Freezing one spin at a time: a lower bound for a 12-site piece of the triangular lattice in the Hubbard model

The sites, with one orbital each, lie on a triangular grid:

   1                   2
 3   4   5   6   7   8
   9          10  11  12

The 17 nearest-neighbour bonds are 3–4–5–6–7–8, 10–11–12, 1–3, 1–4, 2–8, 3–9, 4–9, 6–10, 7–10, 7–11, 8–11 and 8–12. The Hamiltonian is H = −t Σ hᵢⱼ + U Σ nᵢ↑nᵢ↓, where hᵢⱼ = Σσ (c†ᵢσ cⱼσ + h.c.) hops along a bond. Here t = −1 and U = 6, so energies are in units of |t|.

We bound E₀, the lowest energy of this finite lattice model with 12 electrons, from below using only 12×12 matrices.

Bounds are rounded outwards (lower ones down, upper ones up), unless marked “about”. Gaps and percentages come from the printed numbers.

The one-electron levels are −2.065, −1.843, −1.654, −1.309, −0.746, −0.723, 0, 0.225, 0.579, 1.570, 2.698 and 3.268, so 12 free electrons close a shell below a gap of 0.723. Minimizing the one-body part and the interaction separately gives about −16.68. From above, the best determinant found, with Sᶻ = 1, gives −4.462 and a Lanczos vector of spin 0 over 853,776 determinants gives E₀ ≤ −5.510, a correlation energy of 1.048.

Every multiplet has a state with six electrons of each spin. Write H = H↑ + H↓, where H↑ has the up spins' one-body terms and half of the interaction. The down electrons don't move in H↑ (a Falicov–Kimball model), so its minimum is found by freezing them on six sites, raising those by 3, and filling the lowest six levels. H↓ has the same minimum. There are 924 patterns, in 672 symmetry classes, and all were bounded in interval arithmetic in 0.02 s. These are the lowest eight and the highest two. A bond is cut if just one of its ends holds a frozen electron.

frozen on | equivalent patterns | bonds cut | moving electrons there | energy ≥
{1, 2, 5, 7, 9, 12} | 1 | 13 | 0.85 | −3.8845
{1, 2, 5, 9, 10, 12} | 1 | 12 | 0.89 | −3.8115
{1, 2, 5, 8, 9, 10} | 1 | 12 | 0.85 | −3.7452
{1, 5, 8, 9, 10, 12} | 1 | 13 | 0.82 | −3.7245
{1, 2, 5, 6, 9, 11} | 1 | 12 | 0.84 | −3.7213
{1, 2, 5, 9, 10, 11} | 1 | 12 | 0.86 | −3.6542
{1, 2, 6, 7, 9, 12} | 1 | 12 | 0.83 | −3.6026
{1, 2, 5, 7, 9, 11} | 1 | 13 | 0.82 | −3.5916
{1, 3, 4, 7, 9, 10} | 1 | 6 | 1.09 | −1.9225
{1, 7, 8, 10, 11, 12} | 2 | 5 | 0.79 | −1.8839

With {1, 2, 5, 7, 9, 12} frozen, the filled levels are −1.700, −1.191, −0.940, −0.336, −0.064 and 0.345, and the next is 3.000. No pattern cuts more than its 13 bonds. Before rounding, the filled levels add up to the table's first energy, so E₀ ≥ 2×(−3.8845) = −7.7690. That closes 80% of the distance from −16.68 to the upper bound and leaves 216% of the correlation energy.

Nothing yet makes the frozen and the moving electrons share one density, as the two spins do at Sᶻ = 0 in any multiplet. Adding Σ wᵢ(nᵢ↑ − nᵢ↓) to H↑ and subtracting it from H↓ leaves H unchanged, and keeps the halves mirror images. A moving electron now pays wᵢ and a frozen one −wᵢ. The table gives mean densities per spin and site for the pattern above, each rounded on its own, and tuned values of w, with w₁ = 0.

equivalent sites | frozen | moving | trial state | w
1, 9 | 1 | 0.13 | 0.51 | 0
2 | 1 | 0.06 | 0.49 | −0.13
3 | 0 | 0.86 | 0.49 | 0.08
4 | 0 | 0.83 | 0.49 | 0.04
5 | 1 | 0.11 | 0.49 | −0.21
6 | 0 | 0.87 | 0.49 | −0.01
7 | 1 | 0.28 | 0.52 | 0.12
8 | 0 | 0.84 | 0.49 | −0.01
10 | 0 | 0.89 | 0.52 | 0.1
11 | 0 | 0.86 | 0.50 | 0.09
12 | 1 | 0.14 | 0.50 | −0.07

lowest patterns now | bonds cut | filled levels' sum ≥ | Σw over the pattern | energy ≥
{1, 2, 6, 7, 9, 12} | 12 | −3.5216 | −0.09 | −3.4316
{1, 4, 6, 8, 9, 11} | 13 | −3.3196 | 0.11 | −3.4296
{1, 3, 4, 6, 8, 11} | 12 | −3.2393 | 0.19 | −3.4293
{2, 3, 4, 6, 7, 12} | 13 | −3.3985 | 0.03 | −3.4285
{1, 6, 7, 8, 9, 11} | 11 | −3.2380 | 0.19 | −3.4280
{1, 5, 7, 8, 9, 11} | 12 | −3.4368 | −0.01 | −3.4268

So E₀ ≥ 2×(−3.4316) = −6.8632, and the gap shrinks by 40%, to 129% of the correlation energy. For other U and electron numbers N the same steps give:

U | N | a lowest pattern at w = 0 | bonds cut | E₀ ≥ | with tuned w | E₀ ≤ (determinant)
−4 | 12 | {3, 4, 6, 8, 10, 11} | 13 | −33.788 | −32.983 | −31.267
0.5 | 12 | {1, 2, 5, 8, 9, 12} | 9 | −15.571 | −15.144 | −15.076
2 | 12 | {1, 2, 5, 9, 10, 12} | 12 | −12.666 | −11.541 | −10.350
4 | 12 | {1, 2, 5, 7, 9, 12} | 13 | −9.788 | −8.710 | −6.336
8 | 12 | {1, 2, 5, 7, 9, 12} | 13 | −6.323 | −5.601 | −3.414
16 | 12 | {1, 2, 5, 7, 9, 12} | 13 | −3.411 | −3.135 | −1.739
6 | 6 | {1, 3, 9} | 3 | −10.455 | −9.848 | −8.381
6 | 8 | {1, 2, 10, 12} | 8 | −11.463 | −10.863 | −8.276
6 | 10 | {1, 2, 5, 6, 12} | 8 | −11.299 | −9.963 | −7.172
6 | 14 | {1, 4, 5, 6, 8, 9, 10} | 10 | 0.963 | 1.327 | 4.085
6 | 16 | {3, 4, 5, 6, 7, 8, 10, 11} | 7 | 10.734 | 11.618 | 14.145
6 | 18 | {1, 3, 4, 6, 7, 8, 10, 11, 12} | 5 | 22.173 | 23.479 | 25.329